First stop band for sound in a laminate of four layers

Longitudinal waves cross an infinite laminate of period 1, obeying −(p u′)′ = λ w u with λ = (2πν)². Its layers have thicknesses d = 0.1, 0.1, 0.2 and 0.6, moduli p = 1, 5, 2 and 4, and densities w = 3, 5, 2 and 1.5. Bound the frequencies ν₁ and ν₂ at the edges of the first gap.

Bounds are rounded outwards (lower ones down, upper ones up). Percentages come from the printed numbers, and those after “at least” are rounded down.

The edges are the two lowest antiperiodic eigenvalues λⱼ = 1/xⱼ, and by Hadamard's theorem the period's transfer matrix has (2 + tr T)/4 = Π(1 − λxⱼ). A layer with r = d/p, m = wd and φ² = λrm multiplies (u, pu′) by [[cos φ, r sin φ/φ], [−λm sin φ/φ, cos φ]]. The running product T is a power series with exact rational coefficients, shown here cut short and rounded:

through layer | r | m | T₁₁ | T₁₂ | T₂₁ | T₂₂
1 | 0.1 | 0.3 | 1 − 0.015λ + 0.0000375λ² | 0.1 − 0.0005λ | −0.3λ + 0.0015λ² | 1 − 0.015λ + 0.0000375λ²
2 | 0.02 | 0.5 | 1 − 0.026λ + 0.00015667λ² | 0.12 − 0.0013333λ | −0.8λ + 0.011333λ² | 1 − 0.07λ + 0.00045λ²
3 | 0.1 | 0.4 | 1 − 0.126λ + 0.00241λ² | 0.22 − 0.0114λ | −1.2λ + 0.0404λ² | 1 − 0.138λ + 0.00277λ²
4 | 0.15 | 0.9 | 1 − 0.3735λ + 0.021784λ² | 0.37 − 0.050325λ | −2.1λ + 0.25505λ² | 1 − 0.4035λ + 0.027559λ²

The full, unrounded product has
(2 + tr T)/4 ≈ 1 − 0.19425 λ + 0.012335938 λ² − 0.00030229703 λ³ + 3.8939016×10⁻⁶ λ⁴ − 3.0914553×10⁻⁸ λ⁵ + …

The xⱼ are the Green's operator's eigenvalues, all positive, and Newton's identities give its traces sₙ = Σ xⱼⁿ:
s₁ = Σr Σm/4 = 0.37×2.1/4 = 0.19425
s₂ ≈ 0.19425 s₁ − 0.012335938 × 2 ≈ 0.013061187
s₃ ≈ 0.19425 s₂ − 0.012335938 s₁ + 0.00030229703 × 3 ≈ 0.0010477707
s₄ ≈ 0.19425 s₃ − 0.012335938 s₂ + 0.00030229703 s₁ − 3.8939016×10⁻⁶ × 4 ≈ 8.5553057×10⁻⁵
s₅ ≈ 0.19425 s₄ − 0.012335938 s₃ + 0.00030229703 s₂ − 3.8939016×10⁻⁶ s₁ + 3.0914553×10⁻⁸ × 5 ≈ 7.0399873×10⁻⁶

Since x₁ ≤ s₁, ν₁ ≥ 0.361 (Lyapunov, Krein). The ratio sₙ/sₙ₋₁ bounds x₁ from below, being a weighted mean of the xⱼ. Likewise the roots of (s₃ − xs₂)(s₅ − xs₄) = (s₄ − xs₃)² are Ritz values, and bound x₁ and x₂ from below. From these s₂ to s₅, x² − 0.1178817x + 0.002906319 ≈ 0, so x₁ ≥ 0.082767 and x₂ ≥ 0.0351. Each leaves less of s₅ for the other: x₁⁵ + x₂⁵ ≤ s₅, with x₂ ≤ x₁, gives x₁ ≤ 0.093080 and x₂ ≤ 0.0795. The exact traces confirm all four. Without rounding, in terms of ν = 1/(2π√x), and ending at other traces, against a true gap of about 0.04901 (uncertified, from the roots of 2 + tr T):

last trace | ν₁ | ν₂ | share of the gap proved
1 | ≥ 0.361 | ≥ 0.510 | none
2 | [0.470, 0.614] | ≥ 0.559 | none
3 | [0.499, 0.562] | ≥ 0.560 | none
4 | [0.513, 0.557] | [0.562, 1.866] | 10.2%
5 | [0.521, 0.554] | [0.564, 0.850] | 20.4%
6 | [0.533, 0.547] | [0.573, 0.621] | 53.1%
7 | [0.5389, 0.5409] | [0.5852, 0.5925] | 90.4%
8 | [0.53974, 0.53998] | [0.58832, 0.58933] | 98.6%
9 | [0.539839, 0.539866] | [0.58878, 0.58892] | 99.8%

Nine traces take 24 ms and forbid 0.539866 < ν < 0.58878, a band 8.7% as wide as its central frequency. By their upper bounds, the two edges supply at least 44% and 37% of s₁, and 62% and 37% of s₃. The travel time is Σ√(rm) ≈ 0.173 + 0.100 + 0.200 + 0.367, so Bragg's condition gives ν ≈ 0.595, above the gap.